An acceptor in a spherical valence band without spin–orbit coupling under uniaxial strain

The Luttinger parameters are γ₁ = 1 and γ₂ = γ₃ = 0.4. With spin-1 matrices J, in effective atomic units, H = 1.3p² − 1.2(p·J)² − 0.05J_z² − 1/r. Enclose E, the lowest level with F_z = L_z + J_z = 1 and odd parity, in the 3D continuum.

Bounds are rounded outwards (lower ones down, upper ones up), and each ε up to which W ≥ 0 is proved is rounded down. Gaps and percentages come from the printed numbers.

The bands' inverse masses are 0.2 and 2.6. At p = 0 the states J_z = 1, 0, −1 have energies −0.05, 0 and −0.05, so the lowest edge is E₀ = −0.05. The kinetic energy is ½p·Gp for a 9×9 matrix G, whose symmetric choice has eigenvalues −1 (×3), 1.4 (×5) and 5. The momenta commute, so 1.2iε_abc J_c can be added to G_ab for free, which makes them 0.2 (×8) and 7.4.

The kinetic energy is at least 0.1p², and the sector's lowest Coulomb level has n = 2, so E ≥ −1/(2·0.2·2²) − 0.05 ≥ −0.6750. From above, the trial function r e^(−λr) with nℓ, m, spin = 2p, 0, 1 has ⟨H⟩ = 0.34λ² − 0.5λ − 0.05, and λ = 0.74 gives E ≤ −0.2338.

To prove E ≥ ε, show that H − ε has no negative eigenvalue. For a share t of the kinetic energy, write H − ε = [t(p² + λ²)/2 − 1/r] + W. The bracket is diagonal in the Sturmians, which are Coulomb functions with the common exponent λ and ⟨1/r⟩ = 1. Its entries are tλn − 1, with n = radial nodes + ℓ + 1, so only the first few are negative. W is a sum of squares ‖Xψ‖². Projecting each Xψ on a few Sturmians can only lower it, and leaves a finite matrix (Bazley–Fox).

Take t = 0.19, λ = 2.6 and ε = −0.6923, so that W = ½p·(G − 0.19)p + diag(0.0001, 0.0501, 0.0001). Drop the last term, which is positive. Let c₁ to c₉ be ψ's coefficients on (nℓ, m, spin) = (2p, 1, 0), (2p, 0, 1), (3p, 1, 0), (3p, 0, 1), (4p, 1, 0), (4p, 0, 1), (4f, 2, −1), (4f, 1, 0), (4f, 0, 1). The bracket is nonnegative on all others, and on these it gives
  −0.012c₁² − 0.012c₂² + 0.482c₃² + 0.482c₄² + 0.976c₅² + 0.976c₆² + 0.976c₇² + 0.976c₈² + 0.976c₉².
Projected on n ≤ 3, the term in p·(G − t)p adds
  1.063(c₁ + (45/46)c₂ + 0.004076c₃ − 0.3136c₅ − (9√10/92)c₆ + (45√3/46)c₇ − (9√15/23)c₈ + (27√10/92)c₉)²
  + 0.04572(c₂ − 0.09272c₃ + 0.09478c₄ − 0.05864c₅ − 0.2563c₆ + (45√3/91)c₇ − (18√15/91)c₈ + 0.4691c₉)²
  + 0.01259(c₃ + (3/94)c₄ + (√10/5)c₅ + 0.02018c₆ − (8√3/47)c₇ + 0.2637c₈ − 0.1615c₉)²
  + 0.01258(c₄ + (√10/5)c₆ − (16√3/97)c₇ + 0.2555c₈ − 0.1565c₉)²
  + 0.006500(c₅)²
  + 0.006500(c₆)²
  + 0.05166(c₇ − 0.5568c₈ + 0.3410c₉)²
  + 0.02921(c₈ − 0.2036c₉)²
  + 0.02193(c₉)².
The sum has the diagonal 1.05, 1.05, 0.495, 0.495, 1.09, 1.09, 4.12, 3.49, 1.93. Eliminating c₉ down to c₁ gives the pivots 1.93, 2.28, 1.70, 1.00, 1.00, 0.495, 0.495, 0.144, 0.021. With no negative pivots, E ≥ −0.6923.

Now every square is projected on n ≤ N + 1 and ℓ ≤ max ℓ + 1. The upper bound is Rayleigh–Ritz's on n ≤ N, with its own λ, and both are checked in interval arithmetic.
N | max ℓ | functions | λ | t | lower | upper | gap/binding | seconds, given λ
2 | 1 | 2 | 2.4 | 0.199 | −0.65264 | −0.6502 | 0.0041 | 0.05
3 | 2 | 4 | 2.4 | 0.199 | −0.65217 | −0.6503 | 0.0031 | 0.05
4 | 3 | 9 | 2.4 | 0.199 | −0.651995 | −0.65182 | 2.9e-4 | 0.05
6 | 5 | 22 | 2.4 | 0.199 | −0.651949 | −0.651926 | 3.8e-5 | 0.06
8 | 6 | 38 | 2.4 | 0.199 | −0.6519403 | −0.6519345 | 9.6e-6 | 0.06
11 | 7 | 74 | 2.4 | 0.199 | −0.6519376 | −0.65193601 | 2.6e-6 | 0.08
15 | 8 | 118 | 2.4 | 0.199 | −0.65193675 | −0.65193644 | 5.2e-7 | 0.1
The binding energy obeys 0.60193644 ≤ E₀ − E ≤ 0.60193675, and relative gaps use its lower end. The earlier lower bounds fall short of the best upper one by 3.8% (heaviest mass) and 6.7% (the worked projection).

At N = 6 and λ = 2.4, a small t leaves more Sturmians with tλn < 1, and a large t makes W ≥ 0 fail sooner:
t | 1/(tλ) | W ≥ 0 is proved up to ε = | lower
0.02 | 20.8 | −0.1076 | none found
0.05 | 8.33 | −0.1940 | −0.6580
0.1 | 4.17 | −0.3380 | −0.6539
0.19 | 2.19 | −0.5972 | −0.65205
0.199 | 2.09 | −0.6232 | −0.651949

The best Ritz function's moments (uncertified), with the first trial's in brackets, are ⟨1/r⟩ ≈ 1.25 (0.370), ⟨r⟩ ≈ 1.00 (3.38), ⟨p²⟩ ≈ 6.23 (0.548), ⟨J_z⟩ ≈ 0.575 (1.00) and ⟨J_z²⟩ ≈ 0.577 (1.00). The weights of ℓ = 1, 3 and 5 are 0.9973, 0.0026 and 6.5e-7.

Other levels, bounded the same way:
sector | level | lower | upper | level − E ≥ | ≤
F_z = 1, even | 1 | −1.66092 | −1.66078 | −1.00899 | −1.00884
F_z = 0, even | 1 | −1.62128 | −1.62114 | −0.96935 | −0.96920
F_z = 0, odd | 1 | −0.67504 | −0.67499 | −0.02311 | −0.02305

Varying the coefficient of J_z²:
coefficient of J_z² | E₀ | binding at least | at most
0 | 0 | 0.62499 | 0.62504
−0.025 | −0.025 | 0.61298 | 0.61300
−0.05 | −0.05 | 0.60193 | 0.60194
−0.1 | −0.1 | 0.58262 | 0.58265
−0.2 | −0.2 | 0.55360 | 0.55366